The bottom of a frustrated band on an infinite decorated chain of three sites per cell

The operator cᵢ† puts a particle on site i. H is the sum of h over all shifts of the site numbers by multiples of 3. Enclose the lowest one-particle energy E₀ for
  (a) h = (2c₁†c₃ − c₁†c₄ − c₂†c₃ + 2c₂†c₅ + 2c₃†c₅ + h.c.) + 2c₃†c₃
  (b) h = (−2c₁†c₃ − c₁†c₄ + c₂†c₃ + c₂†c₅ − 2c₃†c₅ + h.c.) + 2c₂†c₂ − c₃†c₃
  (c) h = (−2c₁†c₃ + c₁†c₄ + c₂†c₃ + c₂†c₅ + c₃†c₅ + h.c.) + c₁†c₁ + c₃†c₃
  (d) h = (−c₁†c₃ − c₁†c₄ − 2c₂†c₃ + c₂†c₅ − c₃†c₅ + h.c.)

Bounds, including intermediate ones, are rounded outwards (lower ones down, upper ones up). Percentages come from the rounded numbers as printed.

(a) For amplitudes that gain a phase z = exp(ik) per cell, H becomes
  [−z − z⁻¹, 0, 2]
  [0, 2z + 2z⁻¹, −1 + 2z⁻¹]
  [2, −1 + 2z, 2]
Making every hopping negative can only lower E₀, as replacing ψ by |ψ| shows. The least ratio Hψ/ψ of any positive ψ is then a lower bound (Barta). With all hoppings negative and z = 1, (2, 6, 3) goes to (−10, −33, −16), so E₀ ≥ −11/2 = −5.5.

With the true signs, and x = cos k in [−1, 1], the leading minors of H + 5.4 are
  −2x + 5.4 ≥ 3.4, least at x = 1
  −8x² + 10.8x + 29.16 ≥ 10.36, least at x = −1
  −67.2x² + 95.52x + 167.184 ≥ 4.464, least at x = −1
The last is never negative and the others are positive, so by Sylvester's criterion E₀ ≥ −5.4. But det(H + 5.3) = −66.4x² + 92.58x + 157.357 is −1.623 at x = −1, so a level lies below −5.3.

Hence −5.4 ≤ E₀ ≤ −5.3, a gap of 1.7% of the upper bound's depth below the spectrum's mean (at 2/3). Numerically (uncertified) E₀ ≈ −5.3272, so the lower bound has 73% of the slack.

(b) Now H(z) is
  [−z − z⁻¹, 0, −2]
  [0, 2 + z + z⁻¹, 1 − 2z⁻¹]
  [−2, 1 − 2z, −1]
With all hoppings negative and z = 1, (7, 6, 9) goes to (−32, −27, −41), so E₀ ≥ −32/7 ≥ −4.58.

With the true signs, the leading minors of H + 4 are
  −2x + 4 ≥ 2, least at x = 1
  −4x² − 4x + 24 ≥ 16, least at x = 1
  −20x² + 6x + 28 ≥ 2, least at x = −1
So E₀ ≥ −4. But det(H + 3.9) = −19.6x² + 6x + 23.629 is −1.971 at x = −1, so a level lies below −3.9.

Hence −4 ≤ E₀ ≤ −3.9, a gap of 2.4% of the upper bound's depth below the spectrum's mean (at 1/3). Numerically E₀ ≈ −3.9504, so the upper bound has 50% of the slack.

(c) Now H(z) is
  [1 + z + z⁻¹, 0, −2]
  [0, z + z⁻¹, 1 + z⁻¹]
  [−2, 1 + z, 1]
With all hoppings negative and z = 1, (4, 7, 5) goes to (−14, −24, −17), so E₀ ≥ −7/2 = −3.5.

With the true signs, the leading minors of H + 2.3 are
  2x + 3.3 ≥ 1.3, least at x = −1
  4x² + 11.2x + 7.59 ≥ 0.39, least at x = −1
  9.2x² + 18.36x + 9.247 ≥ 0.0869, least at x ≈ −0.998
So E₀ ≥ −2.3. But det(H + 2.2) = 8.8x² + 16.16x + 7.328 is −0.088 at x = −0.9, so a level lies below −2.2.

Hence −2.3 ≤ E₀ ≤ −2.2, a gap of 3.5% of the upper bound's depth below the spectrum's mean (at 2/3). Numerically E₀ ≈ −2.2500, so the lower bound has 50% of the slack.

(d) Now H(z) is
  [−z − z⁻¹, 0, −1]
  [0, z + z⁻¹, −2 − z⁻¹]
  [−1, −2 − z, 0]
With all hoppings negative and z = 1, (3, 9, 7) goes to (−13, −39, −30), so E₀ ≥ −13/3 ≥ −4.34.

With the true signs, the leading minors of H + 3 are
  −2x + 3 ≥ 1, least at x = 1
  −4x² + 9 ≥ 5, least at x = −1
  −4x² − 4x + 9 ≥ 1, least at x = 1
So E₀ ≥ −3. But det(H + 2.9) = −3.6x² − 3.6x + 6.989 is −0.211 at x = 1, so a level lies below −2.9.

Hence −3 ≤ E₀ ≤ −2.9, a gap of 3.4% of the upper bound's depth below the spectrum's mean (at 0). Numerically E₀ ≈ −2.9185, so the lower bound has 82% of the slack.